¹⁹O in the p1/2–s1/2–d5/2 shell model with a surface delta force, spin 5/2

¹⁹O is modelled as two protons and five neutrons outside an inert ¹²C core, in the finite basis of the orbits 0p1/2, 1s1/2 and 0d5/2 at ε = 0, 3.1 and 3.9 MeV. They interact only through the surface delta force −4πA δ(Ω₁₂), with all radial integrals set to 1 and A = 1.5 MeV for pairs of isospin 0 and 1.2 MeV for isospin 1. Bound E, the lowest of the 302 levels with spin I = 5/2 and either parity.

Bounds are rounded outwards (lower ones down, upper ones up). Gaps come from the printed numbers, and each set of other percentages is rounded to sum to 100%, counting any unlisted rest.

Diagonal elements of the interaction V, in MeV:
p1/2–p1/2, J = 0, 1: −1.20, −1.50
p1/2–s1/2, J = 0, 1: −3.00, −2.00 (T = 0) and 0, −0.80 (T = 1)
p1/2–d5/2, J = 2, 3: −3.00, −1.71 (T = 0) and 0, −1.03 (T = 1)
s1/2–s1/2, J = 0, 1: −1.20, −1.50
s1/2–d5/2, J = 2, 3: −1.20, −3.00 (T = 0) and −1.44, 0 (T = 1)
d5/2–d5/2, J = 0…5: −3.60, −2.44, −0.82, −1.37, −0.34, −2.14
Between J = 0 pairs in p1/2, s1/2, d5/2, V ≈ [−1.20, −1.20, −2.08; −1.20, −1.20, −2.08; −2.08, −2.08, −3.60].

Average over all determinants of protons (p1/2)², neutrons (p1/2)² (s1/2)² (d5/2)¹. Pair counts times means of the unrounded V, isospin 0 then 1, are 3·(−1.500) + 3·(−1.200) for p1/2–p1/2, 2·(−2.250) + 6·(−0.600) for p1/2–s1/2, 1·(−2.250) + 3·(−0.600) for p1/2–d5/2, 1·(−1.200) for s1/2–s1/2 and 2·(−0.600) for s1/2–d5/2. With Σε = 10.1, this centroid, taken without regard to spin, is −12.55.

H is the sum over 21 pairs of V + (ε₁ + ε₂)/6, whose lowest eigenvalues, with their (J, T), are at least −5.061 (0⁺, 1), −3.478 (1⁺, 0), −3.131 (3⁺, 0) and −2.484 (0⁻, 0). So E ≥ 21·(−5.061) ≥ −106.29. By Sasaki's bound one pair state holds at most (7 − 1)/2 = 3 pairs, so filling the multiplets gives E ≥ 9·(−5.061) + 9·(−3.478) + 3·(−3.131) ≥ −86.25.

Minimizing ⟨H⟩ over two-body density matrices that obey necessary conditions gives a lower bound. Coupled to good angular momentum, the matrix has 30 entries, with ⟨I²⟩ = 35/4 (which fixes the spin only on average) and ⟨T²⟩ ≥ 15/4. D, Q and G require ⟨O†O⟩ ≥ 0 for O = aa, a†a† and a†a, and T1 and T2 require ⟨O†O + OO†⟩ ≥ 0 for a†a†a† and a†a†a, in blocks labelled by the rank, parity and isospin of O. Where a row's optimum clearly violates a block not yet imposed, one is named. The last row gives up isospin averaging, to fix exactly Z = 2 valence protons.
conditions | blocks, largest size | E ≥ | gap | violated eigenvalue | time
D | 16, 3 | −77.25 | 1041% | G(1⁺, 0): −2.6 | 10 ms
DQ | 32, 3 | −77.23 | 1041% | G(1⁺, 0): −2.5 | 20 ms
DG | 36, 3 | −28.30 | 178% | T2(1/2⁻, 1/2): −0.25 | 20 ms
DQG | 52, 3 | −28.30 | 178% | T2(1/2⁻, 1/2): −0.25 | 30 ms
+T1 | 75, 8 | −27.90 | 171% | T2(1/2⁻, 1/2): −0.22 | 50 ms
+T2 | 102, 24 | −22.19 | 70% | – | 0.1 s
+sharp Z | 110, 48 | −20.24 | 36% | – | 0.6 s
From above, diagonalization in the better parity sector (529 states, 20 ms) gives −18.22. So −20.24 ≤ E ≤ −18.22 MeV, with the lower bound from the +sharp Z row, whose own certificate isn't printed. Gaps to that upper bound are shares of 5.67 MeV, the trial state's gain below the centroid.

In the trial state, the DQG certificate's squares make up its gap of 10.08 MeV (G 74%, D 26%). Of its 20 G blocks, these matter most. Listed, from unrounded values, are the lowest eigenvalue at the DQ optimum, the MeV lost if the block is dropped, its squares' value in the trial state, and the main transitions in its leading square.
block | eigenvalue | loss | value | transitions
(1⁺, 0) | −2.50 | 3.7 | 0.47 | 65% d5/2→d5/2, 34% p1/2→p1/2
(2⁻, 0) | −1.16 | 1.9 | 0.47 | 92% d5/2→p1/2, 8% p1/2→d5/2
(3⁺, 0) | −0.97 | 1.4 | 1.39 | 43% d5/2→s1/2, 31% d5/2→d5/2, 26% s1/2→d5/2
(3⁻, 0) | −1.16 | 1.2 | 0.61 | 66% d5/2→p1/2, 34% p1/2→d5/2
(1⁻, 0) | −2.07 | 1.0 | 0.34 | 56% s1/2→p1/2, 44% p1/2→s1/2
(1⁺, 1) | −0.68 | 0.40 | 0.98 | 43% s1/2→s1/2, 29% d5/2→d5/2, 28% p1/2→p1/2
(3⁺, 1) | −0.11 | 0.30 | 2.05 | 40% d5/2→d5/2, 37% d5/2→s1/2, 23% s1/2→d5/2
(0⁻, 0) | −2.07 | 0.20 | 0.28 | 98% s1/2→p1/2

The orbits' occupations (uncertified), and the number of pairs in the fullest J = 0 isotriplet:
optimum | p1/2 | s1/2 | d5/2 | pairs
DQ | 2.00 | 1.38 | 3.63 | 15.00
DQG | 1.87 | 1.60 | 3.53 | 2.30
+T1 | 1.90 | 1.42 | 3.67 | 2.32
+T2 | 2.71 | 1.47 | 2.82 | 2.29
diagonalization | 2.66 | 1.45 | 2.90 | 2.19

The lowest level of each of these spins, with the same H, has these two lower bounds and upper bound:
I | DQG | +T2, proton number fixed exactly | E ≤
1/2 | −28.96 | −21.60 | −17.94
3/2 | −28.73 | −21.10 | −17.66
5/2 | −28.30 | −20.24 | −18.22
7/2 | −27.57 | −18.97 | −15.75
9/2 | −26.38 | −17.29 | −13.89
11/2 | −24.57 | −15.14 | −12.82
13/2 | −22.17 | −12.32 | −9.37
These figures can't order I = 1/2, 3/2 or 7/2 against I = 5/2. Above the I = 5/2 level, I = 9/2 lies at 0.93 to 6.35, I = 11/2 lies at 3.08 to 7.42 and I = 13/2 lies at 5.90 to 10.87 MeV.